A particle in a wavy disc with the harmonics 2 and 6

A hard wall follows (1.25ρ cos t, ρ sin t), with ρ = 1 + 0.15 cos 2t − 0.05 cos 6t. Bound the lowest eigenvalue λ of the continuum −∇² inside.

Bounds, including those on the sums u and v, are rounded outwards (lower ones down, upper ones up). Percentages come from the printed bounds.

The area is 1.265625π, so Faber–Krahn gives λ ≥ 4.569. In polar coordinates, these two sums solve −∇²ψ = k²ψ exactly, for k = 2.22 and 2.36:

u = J₀(2.22r) + 0.71 J₂(2.22r) cos 2θ + 0.58 J₄(2.22r) cos 4θ − 11 J₆(2.22r) cos 6θ
v = J₀(2.36r) + 0.73 J₂(2.36r) cos 2θ + 0.41 J₄(2.36r) cos 4θ − 5.4 J₆(2.36r) cos 6θ

Along the part of the wall that symmetry doesn't repeat, with each term rounded to four decimals and left out if that gives zero:

t | r, θ | u on the wall | v on the wall
0° | 1.375, 0.0° | −0.2773 + 0.3454 + 0.0807 − 0.1374 = 0.0114 | −0.3315 + 0.3514 + 0.0682 − 0.0931 = −0.0050
7.5° | 1.383, 6.0° | −0.2827 + 0.3378 + 0.0749 − 0.1144 = 0.0156 | −0.3359 + 0.3430 + 0.0632 − 0.0774 = −0.0071
15° | 1.395, 12.1° | −0.2913 + 0.3149 + 0.0559 − 0.0444 = 0.0351 | −0.3427 + 0.3186 + 0.0472 − 0.0300 = −0.0069
22.5° | 1.389, 18.3° | −0.2868 + 0.2770 + 0.0238 + 0.0495 = 0.0635 | −0.3392 + 0.2808 + 0.0201 + 0.0335 = −0.0048
30° | 1.341, 24.8° | −0.2525 + 0.2236 − 0.0119 + 0.1030 = 0.0622 | −0.3110 + 0.2294 − 0.0101 + 0.0699 = −0.0218
37.5° | 1.250, 31.5° | −0.1746 + 0.1529 − 0.0355 + 0.0813 = 0.0241 | −0.2426 + 0.1602 − 0.0304 + 0.0555 = −0.0573
45° | 1.132, 38.7° | −0.0548 + 0.0698 − 0.0393 + 0.0295 = 0.0052 | −0.1297 + 0.0748 − 0.0340 + 0.0203 = −0.0686
52.5° | 1.018, 46.2° | 0.0776 − 0.0120 − 0.0302 − 0.0033 = 0.0321 | 0.0015 − 0.0131 − 0.0263 − 0.0023 = −0.0402
60° | 0.935, 54.2° | 0.1811 − 0.0826 − 0.0180 − 0.0134 = 0.0671 | 0.1074 − 0.0911 − 0.0158 − 0.0093 = −0.0088
67.5° | 0.893, 62.6° | 0.2337 − 0.1430 − 0.0064 − 0.0121 = 0.0722 | 0.1620 − 0.1586 − 0.0056 − 0.0084 = −0.0106
75° | 0.886, 71.5° | 0.2426 − 0.1958 + 0.0051 − 0.0043 = 0.0476 | 0.1713 − 0.2173 + 0.0045 − 0.0030 = −0.0445
82.5° | 0.895, 80.7° | 0.2318 − 0.2352 + 0.0153 + 0.0071 = 0.0190 | 0.1601 − 0.2607 + 0.0134 + 0.0049 = −0.0823
90° | 0.900, 90.0° | 0.2250 − 0.2502 + 0.0196 + 0.0132 = 0.0076 | 0.1530 − 0.2772 + 0.0173 + 0.0091 = −0.0978

A fine grid with a bound on the second derivative proves u ≥ 0.0047 and v ≤ −0.0043 on the whole wall. As v(0) = 1, a nodal domain of v lies inside, so λ ≤ 2.36² = 5.5696. If u were negative somewhere inside, that nodal domain would have the level 2.22², and so by Faber–Krahn an area of at least 1.173π. For r ≤ 0.35, |Jₘ(x)| ≤ (x/2)ᵐ/m! gives u ≥ J₀(0.777) − 0.055 > 0. The remaining area 1.143125π is too small. So u is positive, and by Barta λ ≥ 2.22² = 4.9284. Linear programs for the coefficients, which must leave a margin for the gaps in the grid, give:

highest order | lower | upper | gap/upper | time
0 | 2.96 | 7.38 | 60% | 0.2 s
2 | 4.71 | 5.74 | 18% | 0.4 s
4 | 4.71 | 5.72 | 18% | 0.4 s
8 | 5.10 | 5.41 | 5.7% | 0.6 s
14 | 5.205 | 5.293 | 1.7% | 0.8 s
22 | 5.232 | 5.266 | 0.65% | 1.2 s
34 | 5.234 | 5.265 | 0.59% | 1.7 s

The best lower bound, 5.234, beats Faber–Krahn by 15%.